A wire network of seven cells at flux 3/10 per square

1 · · ·
2 3 · ·
4 5 · ·
4 4 6 7

Equal digits mark the unit squares of one cell, and thin wires follow the cells' outlines. With f = 3/10 flux quanta per square, bound the lowest eigenvalue λ of (−i d/ds − a)², where a is the vector potential along a wire and junctions are Kirchhoff. In a superconductor, λ sets the Little–Parks shift of Tc.

Bounds are rounded outwards (lower ones down, upper ones up). Percentages come from the printed bounds.

From the picture's lower left corner, the junctions are at A(0, 3), B(1, 3), C(0, 2), D(1, 2), E(2, 2), F(2, 1), G(3, 1), H(2, 0), I(3, 0). A ring of length P whose flux is δ from an integer costs at least (2πδ/P)². Share out each wire's kinetic energy among rings:

cells enclosed | wires | P | flux | level | share | share×level ≥
1 | AB AB′ | 4 | 3/10 | 9π²/400 | 1/2 | 0.1110
7 | GI GI′ | 4 | 3/10 | 9π²/400 | 1/2 | 0.1110
2, 3 | AB AC BE CD DE | 6 | 3/5 | 4π²/225 | 1/2 | 0.0877
3, 5 | BD BE DF EF | 6 | 3/5 | 4π²/225 | 1/2 | 0.0877
6, 7 | FG FH GI′ HI | 6 | 3/5 | 4π²/225 | 1/2 | 0.0877
1, 2, 4 | AB′ AC BD CH DF FH | 12 | 3/2 | π²/144 | 1/2 | 0.0342
4, 5, 6 | CD CH DE EF FG GI HI | 10 | 3/2 | π²/100 | 1/2 | 0.0493

No wire's shares may exceed 1 in all, and each wire collects share×level from every ring through it. The phase θ is for later.

wire | cells beside it | ℓ | θ = 2πf∫x dy | share used | cost per probability
AB | 1, 2 | 1 | 0 | 1 | 0.1110 + 0.0877 = 0.1987
AB′ | 1 | 3 | −3π/5 | 1 | 0.1110 + 0.0342 = 0.1452
AC | 2 | 1 | 0 | 1 | 0.0877 + 0.0342 = 0.1219
BD | 2, 3 | 1 | −3π/5 | 1 | 0.0877 + 0.0342 = 0.1219
BE | 3 | 2 | −6π/5 | 1 | 0.0877 + 0.0877 = 0.1754
CD | 2, 4 | 1 | 0 | 1 | 0.0877 + 0.0493 = 0.1370
CH | 4 | 4 | 0 | 1 | 0.0342 + 0.0493 = 0.0835
DE | 3, 5 | 1 | 0 | 1 | 0.0877 + 0.0493 = 0.1370
DF | 4, 5 | 2 | −3π/5 | 1 | 0.0877 + 0.0342 = 0.1219
EF | 5 | 1 | −6π/5 | 1 | 0.0877 + 0.0493 = 0.1370
FG | 6 | 1 | 0 | 1 | 0.0877 + 0.0493 = 0.1370
FH | 4, 6 | 1 | −6π/5 | 1 | 0.0877 + 0.0342 = 0.1219
GI | 6, 7 | 1 | −9π/5 | 1 | 0.1110 + 0.0493 = 0.1603
GI′ | 7 | 3 | −12π/5 | 1 | 0.1110 + 0.0877 = 0.1987
HI | 6 | 1 | 0 | 1 | 0.0877 + 0.0493 = 0.1370

The cheapest wire bounds the whole, so λ ≥ 0.0835, set by CH. From above, London's trial state has constant modulus. If its phase winds (0, 1, 0, 1, 0, 0, 0) times around the cells, its loop currents 2πj obey Kirchhoff's equations, with lengths as resistances and winding − flux as the source:

4j₁ − j₂ = −3/10
−j₁ + 4j₂ − j₃ − j₄ = 1 − 3/10
−j₂ + 4j₃ − j₅ = −3/10
−j₂ + 8j₄ − 2j₅ − j₆ = 1 − 9/10
−j₃ − 2j₄ + 4j₅ = −3/10
−j₄ + 4j₆ − j₇ = −3/10
−j₆ + 4j₇ = −3/10

Thus j ≈ (−0.03770, 0.14921, −0.06083, −0.00463, −0.09252, −0.10124, −0.10031), and Σj×(right side) ≈ 0.22176. Times 4π², over the total length 24, this gives λ ≤ 0.3648. The windings (0, 0, 1, 1, 0, 0, 0) give the next-lowest value, 0.3693.

Solving on each wire gives an exact count. The levels below k² number Σ⌊kℓ/π⌋ plus the negative pivots of the Hermitian matrix with diagonal Σ cot kℓ and off-diagonals −Σexp(iθ)/sin kℓ.

Here every kℓ is below π, so only the pivots count.

k | pivots, A to I | count
0.4706 | 4.09, 3.72, 2.07, 3.77, 3.30, 5.07, 3.13, 1.15, 0.0049 | 0
0.4707 | 4.09, 3.72, 2.07, 3.76, 3.30, 5.07, 3.13, 1.14, −0.0014 | 1

The count gives 0.221464 ≤ λ ≤ 0.221559. The rings reach 38% of that upper bound, and London's exceeds it by 65%.

The three methods at this and other fields:

flux f | rings' bound, best shares | λ | London's bound | windings
1/12 | 0.0339 | 0.0589 to 0.0590 | 0.0633 | (0, 0, 0, 0, 0, 0, 0)
1/6 | 0.0677 | 0.115 to 0.116 | 0.122 | (0, 0, 0, 1, 0, 0, 0)
1/4 | 0.0794 | 0.187 to 0.188 | 0.242 | (0, 0, 0, 1, 0, 0, 0)
3/10 | 0.0894 | 0.221464 to 0.221559 | 0.365 | (0, 1, 0, 1, 0, 0, 0)
1/3 | 0.0603 | 0.238 to 0.239 | 0.404 | (0, 1, 0, 1, 0, 0, 0)
5/12 | 0.0849 | 0.260 to 0.261 | 0.495 | (0, 1, 0, 1, 1, 0, 1)
1/2 | 0.137 | 0.256 to 0.257 | 0.471 | (0, 1, 0, 1, 1, 1, 0)